Sums of squares for a spin-½ chain with XX, XZ and ZX terms

Each site n ∈ ℤ has a spin ½, with Pauli matrices Xₙ, Yₙ, Zₙ, and

H = Σₙ [XₙXₙ₊₁ + 2 (XₙZₙ₊₁ + ZₙXₙ₊₁)].

Bound the ground-state energy per site, e, by writing H as a constant plus squares.

Bounds are rounded outwards (lower ones down, upper ones up). Gaps come from the printed numbers.

Term by term, e ≥ −5. Anticommuting terms do better, with a term shared among its translates where that helps: (X₁Z₂ + X₂Z₃)² = 2 and (X₁X₂ + Z₁X₂ + Z₂X₃)² = 3, so e ≥ −√2 − √3 ≥ −3.147.

A square A†A has a nonnegative mean, and a Pauli string's lies in [−1, 1]. Write ≃ for equality once summed over translates.
A = 3 + 2X₁Z₂ + X₂X₃ + 2X₂Z₃ has A†A = 18 + 12X₁Z₂ + 6X₂X₃ + 12X₂Z₃ ≃ 18 + 6X₁X₂ + 24X₁Z₂.
B = 3 + X₁X₂ + 2Z₁X₂ + 2Z₂X₃ has B†B = 18 + 6X₁X₂ + 12Z₁X₂ + 12Z₂X₃ ≃ 18 + 6X₁X₂ + 24Z₁X₂.
The summand of H is then ≃ (1/12) A†A + (1/12) B†B − 3, so e ≥ −3.

Matrix-product states of bond dimension χ give e ≤ −2.799 (χ = 2) and −2.805 (χ = 4 to 32). From its unrounded means, the best has ⟨A†A⟩ = 1.166 and ⟨B†B⟩ = 1.166. With their weights these contribute 0.097 + 0.097 = 0.194, which up to rounding is its excess over −3. The best product state found has −2.562, which puts the correlation energy at about 0.243. Gaps to −2.805 below are fractions of that.

A semidefinite program finds the best squares built from all strings, of limited length, in a window of sites, with leftover terms of H bounded by their size:

most factors | most sites spanned | window | strings | e ≥ | gap | time
1 | 1 | 4 | 13 | −4.124 | 543% | 0.02 s
1 | 1 | 12 | 37 | −4.124 | 543% | 0.03 s
2 | 2 | 4 | 40 | −3.00001 | 80% | 0.03 s
2 | 2 | 10 | 112 | −2.883 | 32% | 0.1 s
2 | 3 | 6 | 100 | −2.882 | 32% | 0.1 s
3 | 3 | 4 | 112 | −3.00001 | 80% | 0.08 s
3 | 3 | 6 | 208 | −2.866 | 25% | 0.6 s
2 | 3 | 10 | 184 | −2.856 | 21% | 1 s
3 | 3 | 8 | 304 | −2.829 | 9.9% | 5 s
3 | 4 | 6 | 397 | −2.866 | 25% | 2 s

So −2.829 ≤ e ≤ −2.805. The lower bound comes from the row (3, 3, 8), by a separate certificate that is not printed.

uncertified mean | best row's optimum | trial state
XₙXₙ₊₁ | −0.404 | −0.437
XₙZₙ₊₁ | −0.606 | −0.592
ZₙXₙ₊₁ | −0.606 | −0.592